An expectation value from energy bounds for a three-term power-law potential in three dimensions

(a) A particle in three dimensions has H = −∇² + V with V = r⁴/2 − 4/r + 4/r² (ħ²/2m = 1). E₀ is its lowest energy with angular momentum ℓ = 1. Enclose ⟨1/r⟩₀, the average in the eigenstate of energy E₀.
(b) As in (a), with V = 2r⁴ − 4/r + 4/r².
(c) As in (a), with V = 9r⁴ − 4/r + 4/r².

Bounds are rounded outwards (lower ones down, upper ones up). Gaps and percentages come from the rounded numbers as printed.

(a) Writing ψ = rYf(r), with Y a spherical harmonic, makes f a radial function in 5 dimensions, with ∇²f = f″ + 4f′/r and weight r⁴.

If H + λO ≥ e, then E₀ + λ⟨O⟩₀ ≥ e. With an upper bound on E₀, each sign of λ bounds ⟨O⟩₀ from one side. Here O = 1/r. The state f = r e^(−a²r²/2) has ⟨rⁿ⁺²⟩/⟨rⁿ⟩ = (n + 7)/(2a²) and ⟨r⟩ = 16/(5√π·a), and kinetic energy 19a²/10. So ⟨H⟩ = 19a²/10 + 63/(8a⁴) − 64a/(15√π) + 8a²/5, which has a minimum near a = 1.35, and a = 4/3 gives E₀ ≤ 152/45 + 5103/2048 − 256/(45√π) + 128/45 < 5.505. That decimal is used below.

For real W(r), integrating ‖f′ + Wf‖² by parts gives H = A†A + U, with A = d/dr + W and U = V + div W − W², where div W = W′ + 4W/r (it is enough to treat f that vanish near r = 0). As A†A ≥ 0, H ≥ inf U, and a number lies under U if the difference can be written with no negative term.

With λ = 3, V becomes r⁴/2 − 1/r + 4/r². For W = 5r/2 − 2,
  div W = 25/2 − 8/r and W² = 25r²/4 − 10r + 4
  U = r⁴/2 − 25r²/4 + 10r + 17/2 − 9/r + 4/r²
  r²(U − 23/3) = r⁶/2 − 25r⁴/4 + 10r³ + 5r²/6 − 9r + 4 = (r − 5/6)²[r(r − 5/3)²(r/2 + 5/2) + (125/72)(r − 134/75)² + 241/2160] + (1/32)(r − 119/81)² + 2719/419904 ≥ 0
so H + 3O ≥ 23/3 > 7.666. Hence ⟨O⟩₀ ≥ (23/3 − 5.505)/3 = 1297/1800 > 0.720.

With λ = −3, V becomes r⁴/2 − 7/r + 4/r². For W = 53r/25 − 1,
  div W = 53/5 − 4/r and W² = 2809r²/625 − 106r/25 + 1
  U = r⁴/2 − 2809r²/625 + 106r/25 + 48/5 − 11/r + 4/r²
  r²(U − 14/5) = r⁶/2 − 2809r⁴/625 + 106r³/25 + 34r²/5 − 11r + 4 = (r − 3/2)²[(r − 5/6)²(r²/2 + 7r/3 + 937/490) + (5329/10584)(r − 69/73)²] + 881r⁴/135000 + 31r³/5400 ≥ 0
so H − 3O ≥ 14/5 = 2.8. Hence ⟨O⟩₀ ≤ (14/5 − 5.505)/(−3) = 541/600 < 0.902.

So 0.720 ≤ ⟨1/r⟩₀ ≤ 0.902, a gap of 69% of the observable's standard deviation (0.262). Numerically (uncertified) ⟨1/r⟩₀ ≈ 0.8073. On the same scale the lower bound misses it by 33%, and the upper by 36%.

(b) The state f = r e^(−a²r²/2) has ⟨rⁿ⁺²⟩/⟨rⁿ⟩ = (n + 7)/(2a²) and ⟨r⟩ = 16/(5√π·a), and kinetic energy 19a²/10. So ⟨H⟩ = 19a²/10 + 63/(2a⁴) − 64a/(15√π) + 8a²/5, which has a minimum near a = 1.68, and a = 5/3 gives E₀ ≤ 95/18 + 5103/1250 − 64/(9√π) + 40/9 < 9.793. That decimal is used below.

With λ = 4, V becomes 2r⁴ + 4/r². For W = 4r − 53/20,
  div W = 20 − 53/(5r) and W² = 16r² − 106r/5 + 2809/400
  U = 2r⁴ − 16r² + 106r/5 + 5191/400 − 53/(5r) + 4/r²
  r²(U − 24107/1800) = 2r⁶ − 16r⁴ + 106r³/5 − 299r²/720 − 53r/5 + 4 = (r − 4/3)²[(r − 2/3)²(2r² + 8r + 1973/450) + (3/50)(r − 16/9)²] + (181/720)(r − 8/9)² ≥ 0
so H + 4O ≥ 24107/1800 > 13.392. Hence ⟨O⟩₀ ≥ (24107/1800 − 9.793)/4 = 16199/18000 > 0.899.

With λ = −4, V becomes 2r⁴ − 8/r + 4/r². For W = 103r/30 − 7/5,
  div W = 103/6 − 28/(5r) and W² = 10609r²/900 − 721r/75 + 49/25
  U = 2r⁴ − 10609r²/900 + 721r/75 + 2281/150 − 68/(5r) + 4/r²
  r²(U − 16/3) = 2r⁶ − 10609r⁴/900 + 721r³/75 + 1481r²/150 − 68r/5 + 4 = (r − 2/3)²[(r − 6/5)²(2r² + 112r/15 + 2551/450) + (1/4)(r − 44/25)² + 209/19375] + (5/5022)(r − 24/5)² ≥ 0
so H − 4O ≥ 16/3 > 5.333. Hence ⟨O⟩₀ ≤ (16/3 − 9.793)/(−4) = 13379/12000 < 1.115.

So 0.899 ≤ ⟨1/r⟩₀ ≤ 1.115, a gap of 67% of the observable's standard deviation (0.321). Numerically (uncertified) ⟨1/r⟩₀ ≈ 1.0021. On the same scale the lower bound misses it by 32%, and the upper by 35%.

(c) The state f = r e^(−a²r²/2) has ⟨rⁿ⁺²⟩/⟨rⁿ⟩ = (n + 7)/(2a²) and ⟨r⟩ = 16/(5√π·a), and kinetic energy 19a²/10. So ⟨H⟩ = 19a²/10 + 567/(4a⁴) − 64a/(15√π) + 8a²/5, which has a minimum near a = 2.14, and a = 21/10 gives E₀ ≤ 8379/1000 + 2500/343 − 224/(25√π) + 882/125 < 17.67. That decimal is used below.

With λ = 5, V becomes 9r⁴ + 1/r + 4/r². For W = 33r/5 − 7/2,
  div W = 33 − 14/r and W² = 1089r²/25 − 231r/5 + 49/4
  U = 9r⁴ − 1089r²/25 + 231r/5 + 83/4 − 13/r + 4/r²
  r²(U − 70/3) = 9r⁶ − 1089r⁴/25 + 231r³/5 − 31r²/12 − 13r + 4 = (r − 1)²[r(r − 7/12)²(9r + 57/2) + (653/48)(r − 1411/2612)² + 15095/501504] + 7r⁴/300 + r³/30 ≥ 0
so H + 5O ≥ 70/3 > 23.333. Hence ⟨O⟩₀ ≥ (70/3 − 17.67)/5 = 1699/1500 > 1.132.

With λ = −5, V becomes 9r⁴ − 9/r + 4/r². For W = 14r²/5 + 21/10 − 1/r,
  div W = 84r/5 + 42/(5r) − 3/r² and W² = 196r⁴/25 + 294r²/25 − 28r/5 + 441/100 − 21/(5r) + 1/r²
  U = 29r⁴/25 − 294r²/25 + 112r/5 − 441/100 + 18/(5r)
  r(U − 109/10) = 29r⁵/25 − 294r³/25 + 112r²/5 − 1531r/100 + 18/5 = (r − 4/3)²[(r − 2/3)²(29r/25 + 903/200) + (1/8)(r − 1/3)² + 193r/14400 + 1/225] + r³/960 + 29r²/2700 ≥ 0
so H − 5O ≥ 109/10 = 10.9. Hence ⟨O⟩₀ ≤ (109/10 − 17.67)/(−5) = 677/500 = 1.354.

So 1.132 ≤ ⟨1/r⟩₀ ≤ 1.354, a gap of 55% of the observable's standard deviation (0.402). Numerically (uncertified) ⟨1/r⟩₀ ≈ 1.2719. On the same scale the lower bound misses it by 35%, and the upper by 20%.